Ground-state bootstrap of two coupled Kerr oscillators with one- and three-photon driving

Bosonic modes a and b have, with no cut-off on the number of quanta,
  H = a†²a² − a†a − (a†³ + a³) + b†²b² + b†b − 3(b† + b) + 0.5(a†b + b†a).
Bound its lowest eigenvalue E₀ on both sides.

Bounds, including derived ones, are rounded outwards (lower ones down, upper ones up). Widths and growth factors come from the printed numbers.

Means are taken in a ground state, averaged over complex conjugation, so they are real. The equations of motion are
  [a, H] = 2a†a² − 3a†² − a + 0.5b
  [b, H] = 2b†b² + 0.5a + b − 3
Stationarity, ⟨[O, H]⟩ = 0, gives
  O = a: 2⟨a†a²⟩ − 3⟨a²⟩ − ⟨a⟩ + 0.5⟨b⟩ = 0
  O = b: 2⟨b†b²⟩ + 0.5⟨a⟩ + ⟨b⟩ − 3 = 0
  O = a²: 4⟨a†a³⟩ − 6⟨a†a²⟩ + ⟨ab⟩ − 6⟨a⟩ = 0
  O = a†b: −2⟨a†b†a²⟩ + 2⟨b†²ab⟩ + 3⟨a²b⟩ + 0.5⟨a†a⟩ + 2⟨b†a⟩ − 0.5⟨b†b⟩ − 3⟨a⟩ = 0
  O = ab: 2⟨a†a²b⟩ + 2⟨b†ab²⟩ − 3⟨b†a²⟩ + 0.5⟨a²⟩ + 0.5⟨b²⟩ − 3⟨a⟩ = 0
No operator lowers the ground energy, so ⟨O†[H, O]⟩ ≥ 0:
  O = a: −2⟨a†²a²⟩ + 3⟨a³⟩ + ⟨a†a⟩ − 0.5⟨b†a⟩ ≥ 0
  O = a†: 2⟨a†²a²⟩ − 3⟨a³⟩ + 3⟨a†a⟩ + 0.5⟨b†a⟩ − 1 ≥ 0
  O = b: −2⟨b†²b²⟩ − 0.5⟨b†a⟩ − ⟨b†b⟩ + 3⟨b⟩ ≥ 0
  O = b†: 2⟨b†²b²⟩ + 0.5⟨b†a⟩ + 5⟨b†b⟩ − 3⟨b⟩ + 1 ≥ 0
  O = a†a: 9⟨a³⟩ − 0.5⟨b†a⟩ ≥ 0
  O = a†b: 2⟨a†²b†a²b⟩ − 2⟨a†b†²ab²⟩ − 3⟨b†a³b⟩ − 0.5⟨a†b†a²⟩ + 2⟨a†b†ab⟩ + 0.5⟨b†²ab⟩ − 2⟨b†²b²⟩ + 3⟨a†ab⟩ − 0.5⟨b†a⟩ − 2⟨b†b⟩ + 3⟨b⟩ ≥ 0

For a short certificate, H equals −13 + v†Gv, where the positive pivots of G's Gaussian elimination show that it is a sum of squares:
  v = (a², b†b, a†a, b, a, b†, a†, 1), G = [0.674, 0, 0, 0, 0.164, 0, −1, 0.223; 0, 1, 0, 0.631, 0.11, −0.631, −0.11, −1.32; 0, 0, 0.326, −0.038, −0.119, 0.038, −0.045, −1.5; 0, 0.631, −0.038, 2.13, 0.418, 0, 0.006, −2.57; 0.164, 0.11, −0.119, 0.418, 0.164, −0.006, −0.223, 0.095; 0, −0.631, 0.038, 0, −0.006, 0.51, 0.082, 0.201; −1, −0.11, −0.045, 0.006, −0.223, 0.082, 1.51, −0.05; 0.223, −1.32, −1.5, −2.57, 0.095, 0.201, −0.05, 10.98], pivots ≈ 0.67, 1.0, 0.33, 1.7, 0.0037, 0.013, 0.0033, 0.12
So E₀ ≥ −13.

By themselves, squares O†O with O above degree 2 add nothing, since their leading terms can't cancel. They count in the rows that impose both ⟨O†O⟩ ≥ 0 and ⟨O†[H, O]⟩ ≥ 0. The table has the least and greatest ⟨H⟩ that the constraints allow, for all O up to a degree, from exactly checked semidefinite duals. The width between them is relative to 0.833, the best upper bound's gain over the best coherent state, whose energy is about −9.535.

constraints | free moments | lower | upper | width | seconds
squares only | 37 | −12.265 | none | — | 0.03
both, degree 2 | 55 | −12.265 | −5.213 | 8.5 | 0.1
both, degree 3 | 129 | −10.827 | −6.537 | 5.2 | 2
both, degree 4 | 241 | −10.36813 | −8.972 | 1.7 | 31

A trial state with 30 oscillator states a mode gives E₀ ≤ −10.36796. With constraints left out at degree 3, each bound's distance from the opposite end of the best interval, [−10.36813, −10.36796], grows by the factor in brackets:

restriction | lower | upper
O above degree 2 only annihilates | −11.900 (×3.3) | −5.492 (×1.3)
O above degree 2 has at most one creation operator | −11.737 (×3.0) | −6.045 (×1.1)
no O above degree 2 mixes modes | −10.911 (×1.2) | −6.289 (×1.1)
⟨O†[H, O]⟩ ≥ 0 only to degree 2, stationarity kept | −10.898 (×1.2) | −6.085 (×1.1)
⟨O†O⟩ only to degree 2 | −12.229 (×4.1) | −5.853 (×1.2)

With ⟨H⟩ at most the trial state's energy, the constraints bound other means, beside uncertified values.

mean of | certified at degree 3 | an optimum with squares only
a†a | [2.80, 3.49] | 4.01
b†b | [1.17, 1.30] | 1.24
a†²a² | [8.5, 12.0] | 12.86
a† + a | [−2.0, −0.4] | −1.26
a†² + a² | [−3.2, −0.6] | −1.85
a†b + b†a | [−2.8, −1.0] | −2.13
a†b† + ab | [−1.5, −0.1] | −0.83
a†b†ab | [3.45, 4.36] | 4.88

The best coherent state, rounded to a = −0.9 + 1.6i and b = 1 − 0.2i, gives E₀ ≤ −9.477. The ratio ⟨a†²a²⟩/⟨a†a⟩² is in [0.69, 1.54], which doesn't decide between bunching and antibunching.